Choosing N-representability conditions beyond P, Q and G: 8 electrons in 6 orbitals of ethanethiol with its C2–S bond stretched to 2.50 Å

Ethanethiol (C₂H₆S, SMILES CCS, with its heavy atoms numbered from the left), with its C2–S bond stretched from 1.83 to 2.50 Å. Bond lengths in Å: C2–H7 1.09. We keep 8 electrons in 6 localized RHF/def2-SVP orbitals, and freeze the other 26. Filled in the mean field: 1 = σ(C2–H7), 2 = s(S), 3 = σ(C2–S), 4 = p(S). Empty: 5 = σ*(C2–S), 6 = σ*(C2–H7).

H = Σ h_pq E_pq + ½ Σ (pq|rs)(E_pq E_rs − δ_qr E_ps), where E_pq = a_p†a_q + b_p†b_q, and a and b annihilate up and down electrons. Our bounds are for this finite model, defined by these rounded integrals, with h_pq = h_qp, (pq|rs) = (qp|rs) = (rs|pq) and all others zero. Repulsion integrals under 4 were replaced by their mean field. All energies are in millihartree.
h11 = −2764, h22 = −3118, h33 = −2801, h44 = −2688, h55 = −2505, h66 = −1853, h12 = 1, h13 = −94, h14 = −1, h15 = −86, h16 = −155, h23 = −189, h25 = 110, h34 = −1, h35 = 135, h36 = −27, h56 = −83
(11|11) = 708, (11|22) = 184, (11|33) = 310, (11|44) = 185, (11|55) = 398, (11|66) = 639, (22|22) = 564, (22|33) = 354, (22|44) = 458, (22|55) = 311, (22|66) = 180, (33|33) = 433, (33|44) = 348, (33|55) = 408, (33|66) = 305, (44|44) = 468, (44|55) = 301, (44|66) = 182, (55|55) = 464, (55|66) = 395, (66|66) = 632
(13|13) = 13, (15|15) = 26, (16|16) = 153, (23|23) = 40, (24|24) = 87, (25|25) = 35, (34|34) = 19, (35|35) = 129, (36|36) = 10, (45|45) = 12, (56|56) = 22
(11|12) = −8, (11|16) = 7, (11|23) = 19, (11|25) = −25, (11|35) = 125, (11|36) = 24, (22|13) = 9, (22|15) = 13, (22|16) = 11, (22|23) = −9, (22|25) = 12, (22|35) = −113, (22|56) = 10, (33|13) = 18, (33|15) = 21, (33|16) = 52, (33|23) = 40, (33|25) = −34, (33|35) = −4, (33|56) = 10, (44|13) = 8, (44|15) = 12, (44|16) = 15, (44|23) = 11, (44|25) = −6, (44|35) = −95, (44|36) = −4, (44|56) = 9, (55|13) = 14, (55|15) = 14, (55|16) = 91, (55|23) = 22, (55|25) = −26, (55|35) = 72, (66|12) = −7, (66|13) = −5, (66|16) = −6, (66|23) = 17, (66|25) = −24, (66|35) = 125, (66|36) = 20
(13|15) = 17, (13|16) = 12, (13|23) = 4, (13|35) = 5, (13|36) = 7, (13|56) = 13, (15|16) = 7, (15|36) = 11, (15|56) = 20, (16|25) = −6, (16|35) = 44, (16|36) = −8, (16|56) = −4, (23|25) = −37, (24|34) = 13, (24|45) = −9, (25|35) = −6, (34|45) = −14, (35|36) = 6, (35|56) = −4, (36|56) = 13

How cheaply can we bound the energy E of the lowest singlet to within 0.1? The variational 2-RDM (two-electron reduced density matrix) lower bound, or bootstrap, is a semidefinite program. Its unknowns are the one- and two-body moments (expectation values), and it minimizes ⟨H⟩ under conditions that the true state meets. The moments that it finds, the minimizer, need not be those of any state. They can be taken real, and averaged over spin rotations. We start with the sum rules ⟨N⟩ = 8, ⟨E_pq N⟩ = 8⟨E_pq⟩ and ⟨S²⟩ = 0, and with ⟨O†O⟩ ≥ 0 for every O that removes two electrons (the P condition), adds two (Q) or moves one (G). At each step we try further conditions, going on to larger ones, up to a limit, if none gains much. We shortlist them by their results, and from that list keep the cheapest that meets the target, or else the cheapest that gains at least nine tenths as much as the best.

For orbital 1, say, α1 = a1†a1, β1 = b1†b1, α1′ = 1 − α1, n1 = E11, m1 = 2 − n1, S1 is its spin, and z1, s1 and d1 project on zero, single and double occupation. A configuration lists the number of electrons in each orbital. The upper bound comes from a trial state, here the lowest singlet eigenvector, at −13579.140. Its main configurations, with their weights rounded down, are 222200 93.4%, 220220 4.5%, 022202 0.72%, 221210 0.46%, 121211 0.24%, 211220 0.22%. Numbers are computed in floating point unless they are called proved. Proved bounds are rounded outwards. Unproved energies and gains can be off by 1 in their last digit, as we round them so that they add up. Working uses the printed numbers, an expectation value given without working uses the unrounded moments, and a 0 may be a small number rounded.

Step 1. P, Q and G give −13580.703, which leaves a gap of 1.563. We show a few of the moments, rounded, in units of 10⁻⁵. We mostly pick ones that differ a lot from the trial state's, or that a test below depends on.
moment | meaning | trial state | minimizer
z1 | σ(C2–H7) empty | 796 | 908
m1n5 | holes in σ(C2–H7) times electrons in σ*(C2–S) | 592 | 1307
n5n6 | electrons in σ*(C2–S) times electrons in σ*(C2–H7) | 514 | 1265
S1·S5 | spin correlation of σ(C2–H7) and σ*(C2–S) | 56 | 112
E61² | a pair from σ(C2–H7) to σ*(C2–H7) | −17417 | −18053
E31E65 | electrons from σ(C2–H7) to σ(C2–S) and from σ*(C2–S) to σ*(C2–H7) | −2560 | −3666
E51E63 | electrons from σ(C2–H7) to σ*(C2–S) and from σ(C2–S) to σ*(C2–H7) | −731 | −2936
Against the trial state, the minimizer changes the terms of H that move no electrons by +1.98. Among the others, it saves most on moving two electrons from σ(C2–H7) and σ(C2–S) to σ*(C2–S) and σ*(C2–H7) (−1.43), then a pair from σ(C2–H7) to σ*(C2–H7) (−0.97), then a pair from σ(C2–H7) to σ*(C2–S) (−0.67).

Erdahl's T1 condition is ⟨O†O + OO†⟩ ≥ 0 for any sum O of products of three annihilators. The three-body terms cancel. T2 is like T1, but for products of a creator followed by two annihilators. The negative eigenvalues of the whole T1 matrix, over spin orbitals, add up to −3172 in those units, with most weight on products of the orbitals 156 (17%), 136 (16%), 356 (13%) and 135 (13%). Those of T2 add up to −19925, led by 5†16 (7%), 3†16 (7%), 1†35 (6%) and 5†35 (6%).

To find the numbered tests, we scan thousands of simple inequalities at the minimizer, and pick a few that it breaks, favouring short ones with a large estimated gain. For contrast, we sometimes add one that it meets.

(1) Let T = S1 + S4 + S6, the spin of σ(C2–H7), p(S) and σ*(C2–H7), and X = s6 − s1 − s4. If just 6 is singly occupied, X = 1 and a spin is left over, so T² ≥ ¾. Otherwise X ≤ 0. So T² ≥ ¾X.
⟨T² − ¾X⟩ = ⟨(3/2) s1 + (3/2) s4 + 2 S1·S4 + 2 S1·S6 + 2 S4·S6⟩ = (3/2)(223) + (3/2)(0) + 2(0) + 2(−145) + 2(0) = 44.5, so it holds. The trial state gives 186.

(2) The spin of σ*(C2–S) can couple to σ(C2–H7) only while that holds one electron, and S1·S5 is −¾ in a singlet and ¼ in a triplet. So S1·S5 ≤ ¼ s1.
⟨¼ s1 − S1·S5⟩ = ¼(223) − 112 ≈ −56, which is impossible. The trial state gives 19.5.

(3) This tests the amplitude for moving two electrons from σ(C2–H7) and σ*(C2–S) to σ(C2–S) and σ*(C2–H7) with the T2 operators u = b1†a1a6, v = b1†a3a5 and w = b3†a1a5, writing (u,v) for ⟨u†v + vu†⟩.
(u,u) = ⟨α1β1′α6 + α1′β1α6′⟩ = ⟨½ m1 − z1 + ⅔ S1·S6⟩ = ½(2038) − 908 + ⅔(−145) ≈ 14.3
(v,v) = ⟨β1′α3α5 + β1α3′α5′⟩ = ⟨½ m3 − ¼ m1m3 + ¼ m1n5 − ¼ m3n5 + ⅓ S1·S3 + ⅓ S1·S5 + ⅓ S3·S5⟩ = ½(10445) − ¼(1129) + ¼(1307) − ¼(20225) + ⅓(−129) + ⅓(112) + ⅓(−447) ≈ 56
(w,w) = ⟨α1β3′α5 + α1′β3α5′⟩ = ⟨½ m1 − ¼ m1m3 − ¼ m1n5 + ¼ m3n5 + ⅓ S1·S3 + ⅓ S1·S5 + ⅓ S3·S5⟩ = ½(2038) − ¼(1129) − ¼(1307) + ¼(20225) + ⅓(−129) + ⅓(112) + ⅓(−447) ≈ 5312
(u,v) = ⟨a1†a6†a5a3⟩ = ⟨⅙ E13E65 − ⅙ E63E15⟩ = ⅙(−156) − ⅙(−157) ≈ 0.2
(u,w) = ⟨−a6†b3†b1a5⟩ = ⟨−⅓ E31E65 − ⅙ E61E35⟩ = −⅓(−3666) − ⅙(2753) ≈ 763
(v,w) = ⟨−a3†b3†b1a1⟩ = ⟨−½ E31²⟩ = −½(965) = −482.5
For O = 6u − 2v − w, (O,O) = 36(14.3) + 4(56) + 5312 − 24(0.2) − 12(763) + 4(−482.5) = −5040, which is impossible. The trial state gives 1273. Mixing in 5040/6313 ≈ 80% of the trial state would repair it, so alone it can close at most that much of the gap.

T2′ extends T2 by letting each of its two squares add its own single annihilators, on any of the same orbitals, to O. Braces limit O to some orbitals. Three sets in braces give the orbitals for each of O's three factors. Doublet or quartet limits O to that spin. We can ask that a few orbitals have a positive reduced density matrix, with only the electron numbers and spins that the other orbitals can complete. Its higher moments are new unknowns, shared with any other condition on those orbitals.
A condition's cost is its number of Lagrange multipliers: one for an equation or inequality, and r(r + 1)/2 for each spin block with r rows, which makes 2034 for P, Q and G. Its least eigenvalue is that of its matrix at the current minimizer, in the moments' units, with a row for each distinct product of operators. Its gain is the rise in the bound when we add it and solve again. A density matrix has a row for each allowed state. Higher moments are chosen to make the least eigenvalue as large as possible, even where kept conditions share them.
To search for good orbitals for a type of condition, we estimate the gains of many choices, solve with up to three of the most promising, and list the best. Other candidates may just take the orbitals of a numbered test. In all we solve with 14 conditions, and list 8.
condition | cost | least eigenvalue | gain
(3) alone | 1 | – | 0.519
(3) with any coefficients | 6 | −126 | 0.562
density matrix of {1,5} | 15 | −35 | 0.116
(2) for every choice of orbitals | 30 | – | 0.088
T2′ on {5}†{1}{6} | 37 | −45 | 0.070
T1 on {1,5,6} | 37 | −87 | 0.430
density matrix of {1,5,6} | 91 | −24 | 0.900
doublet T1 on {1,3}{3,5}{1,5,6} | 120 | −210 | 0.759
We keep the density matrix of {1,5,6}, and the gap falls to 0.663.

Step 2.
moment | meaning | trial state | minimizer
z1 | σ(C2–H7) empty | 796 | 868
m1m3 | holes in σ(C2–H7) times holes in σ(C2–S) | 464 | 868
m1n5 | holes in σ(C2–H7) times electrons in σ*(C2–S) | 592 | 1060
n5n6 | electrons in σ*(C2–S) times electrons in σ*(C2–H7) | 514 | 970
E61E53 | electrons from σ(C2–H7) to σ*(C2–H7) and from σ(C2–S) to σ*(C2–S) | −7866 | −8799

The negative eigenvalues of T1 add up to −1638, led by 156 (20%), 136 (18%), 356 (17%) and 135 (15%). Those of T2 add up to −9334, led by 5†35 (6%), 3†35 (6%), 3†16 (5%) and 6†56 (5%).

(4) This tests the amplitude for moving two electrons from σ(C2–H7) and σ*(C2–S) to σ(C2–S) and σ*(C2–H7) with the T2 operators u = b1†a1a6, v = b1†a3a5 and w = b3†a1a5.
(u,u) = ⟨α1β1′α6 + α1′β1α6′⟩ = ⟨½ m1 − z1 + ⅔ S1·S6⟩ = 36
(v,v) = ⟨β1′α3α5 + β1α3′α5′⟩ = ⟨½ m3 − ¼ m1m3 + ¼ m1n5 − ¼ m3n5 + ⅓ S1·S3 + ⅓ S1·S5 + ⅓ S3·S5⟩ = 57
(w,w) = ⟨α1β3′α5 + α1′β3α5′⟩ = ⟨½ m1 − ¼ m1m3 − ¼ m1n5 + ¼ m3n5 + ⅓ S1·S3 + ⅓ S1·S5 + ⅓ S3·S5⟩ = 5335
(u,v) = ⟨a1†a6†a5a3⟩ = ⟨⅙ E13E65 − ⅙ E63E15⟩ = −7
(u,w) = ⟨−a6†b3†b1a5⟩ = ⟨−⅓ E31E65 − ⅙ E61E35⟩ = 569
(v,w) = ⟨−a3†b3†b1a1⟩ = ⟨−½ E31²⟩ = −370
For O = 8u − 3v − w, (O,O) = 64(36) + 9(57) + 5335 − 48(−7) − 16(569) + 6(−370) = −2836, which is impossible. The trial state gives 1121.

(5) This tests the amplitude for moving two electrons from σ(C2–H7) and σ*(C2–S) to σ(C2–S) and σ*(C2–H7) with the T2 operators u = E31a6, v = E56a6 and w = E51a1.
(u,u) = ⟨m1 − ½ m1m3 − ½ m1n6 + ½ m3n6 − 2 S1·S3⟩ = 398
(v,v) = ⟨½ n5 + d6 − ½ n5n6⟩ = 5768
(w,w) = ⟨1 − m1 − ½ n5 + z1 + ½ m1n5⟩ = 93985
(u,v) = ⟨½ E31E65⟩ = −1520
(u,w) = ⟨−½ E51E63 − ½ E61E53⟩ = 5069
(v,w) = ⟨½ E61²⟩ = −8878
For O = 20u + 4v − w, (O,O) = 400(398) + 16(5768) + 93985 + 160(−1520) − 40(5069) − 8(−8878) = −29463, which is impossible. The trial state gives 95838.

We solve with 11 conditions, and list 7.
condition | cost | least eigenvalue | gain
(5) with any coefficients | 6 | −91 | 0.018
(4) with any coefficients | 6 | −39 | 0.090
T2 on {3,5}†{1,6}{1,6} | 39 | −79 | 0.050
density matrix of {1,3,5} | 91 | −4.5 | 0.064
T2 on {1,3,5}†{1}{5,6} | 99 | −48 | 0.120
doublet T1 on {1,5}{1,6}{3,5,6} | 120 | −143 | 0.323
doublet T1 on {1,3}{3,5}{1,5,6} | 120 | −115 | 0.195
We keep doublet T1 on {1,5}{1,6}{3,5,6}, and the gap falls to 0.340.

Step 3.
moment | meaning | trial state | minimizer
z4 | p(S) empty | 11 | 18
m1m2 | holes in σ(C2–H7) times holes in s(S) | 20 | 138
m2n6 | holes in s(S) times electrons in σ*(C2–H7) | 24 | 144
S4·S6 | spin correlation of p(S) and σ*(C2–H7) | 0 | −18
E61E53 | electrons from σ(C2–H7) to σ*(C2–H7) and from σ(C2–S) to σ*(C2–S) | −7866 | −8409

The negative eigenvalues of T1 add up to −429, led by 156 (19%), 135 (18%), 356 (10%) and 136 (10%). Those of T2 add up to −3999, led by 5†35 (7%), 1†26 (7%), 3†35 (6%) and 5†15 (4%).

(6) An odd number of electrons in σ*(C2–H7) leaves a net spin. With Y = n6 − 1 and T = 2 S4 + S6, Y + 2Tz is odd, so its square is at least 1, and averaging over rotations gives 3Y² + 4T² ≥ 3.
⟨Y²⟩ = ⟨1 − n6 + 2 d6⟩ = 100000 − 1921 + 2(793) = 99665
⟨T²⟩ = ⟨3 s4 + ¾ s6 + 4 S4·S6⟩ = 3(12) + ¾(334) + 4(−18) = 214.5
⟨3Y² + 4T² − 3⟩ = 3(99665) + 4(214.5) − 300000 = −147, which is impossible. The trial state gives 2.

We solve with 11 conditions, and list 7.
condition | cost | least eigenvalue | gain
density matrix of {4,6} | 15 | −1.5 | 0.003
(6) for every choice of orbitals | 30 | – | 0.003
density matrix of {1,3,6} | 91 | −1.9 | 0.062
doublet T1 on {1,6}{3,5}{1,3,6} | 105 | −30 | 0.054
doublet T1 on {1,3}{3,5}{1,5,6} | 120 | −8.8 | 0.011
T1 on {1,3,5,6} | 220 | −34 | 0.092
T2 on {1,2,3,5,6}†{1}{5,6} | 265 | −5.0 | 0.003
The last addition has cut the gain of doublet T1 on {1,3}{3,5}{1,5,6} from 0.195 to 0.011. We keep T1 on {1,3,5,6}, and the gap falls to 0.248.

Step 4.
moment | meaning | trial state | minimizer
m1m2 | holes in σ(C2–H7) times holes in s(S) | 20 | 121
m2n6 | holes in s(S) times electrons in σ*(C2–H7) | 24 | 128
m4n6 | holes in p(S) times electrons in σ*(C2–H7) | 1 | 74
E53² | a pair from σ(C2–S) to σ*(C2–S) | −41631 | −41765
E61E53 | electrons from σ(C2–H7) to σ*(C2–H7) and from σ(C2–S) to σ*(C2–S) | −7866 | −8214
Against the trial state, the minimizer changes the terms of H that move no electrons by +0.558. Among the others, it saves most on moving two electrons from σ(C2–H7) and σ(C2–S) to σ*(C2–S) and σ*(C2–H7) (−0.275), then a pair from σ(C2–S) to σ*(C2–S) (−0.173), then a pair from σ(C2–H7) to σ*(C2–H7) (−0.129).

The negative eigenvalues of T1 add up to −253, led by 135 (22%), 466 (12%), 266 (11%) and 356 (11%). Those of T2 add up to −2751, led by 1†26 (8%), 5†35 (6%), 3†35 (6%) and 1†46 (5%).

We solve with 19 conditions, and list 8.
condition | cost | least eigenvalue | gain
T1 on {1,4,6} | 37 | −2.3 | 0.000
density matrix of {3,5,6} | 91 | −1.5 | 0.041
T1 on {1,2,3,6} | 220 | −11 | 0.005
doublet T1 on {1,6}{3,5}{2,3,5,6} | 253 | −29 | 0.030
density matrices of {1,2,3}, {1,3,6} and {3,5,6} | 273 | −1.7 | 0.065
T2 on {3,5}†{1,3}{1,2,6} | 308 | −13 | 0.026
density matrix of {1,3,5,6} | 507 | −4.0 | 0.191
T2′ on {3,5}†{1,6}{2,3,5} | 673 | −24 | 0.059
We keep the density matrix of {1,3,5,6}, and the gap falls to 0.057.

These four additions cost 938, and meet the target. Leaving out each addition in turn would lose 0.000, 0.000, 0.000 and 0.191. So T1 on {1,3,5,6}, the costliest that the target can spare, could now be dropped, which would save 220 and leave a gap of 0.057. For comparison, P, Q and G would leave 0.155 with all of T1 at a cost of 2695, or 0.004 with all of T2′ at a cost of 30201.

For the conditions that we kept, the Lagrange multipliers write H as a constant plus terms with nonnegative expectation values (a sum-of-squares certificate, too long to print). Rounding them and the trial state, checking in exact arithmetic and rounding the result outwards proves −13579.198 ≤ E ≤ −13579.139.
Evaluating the certificate in the trial state shows where the remaining gap is, rounded so as to add up: 0.002 in Q, 0.047 in G, 0.001 in the density matrix of {1,5,6} and 0.007 in the density matrix of {1,3,5,6}. The other conditions have under 0.001 each.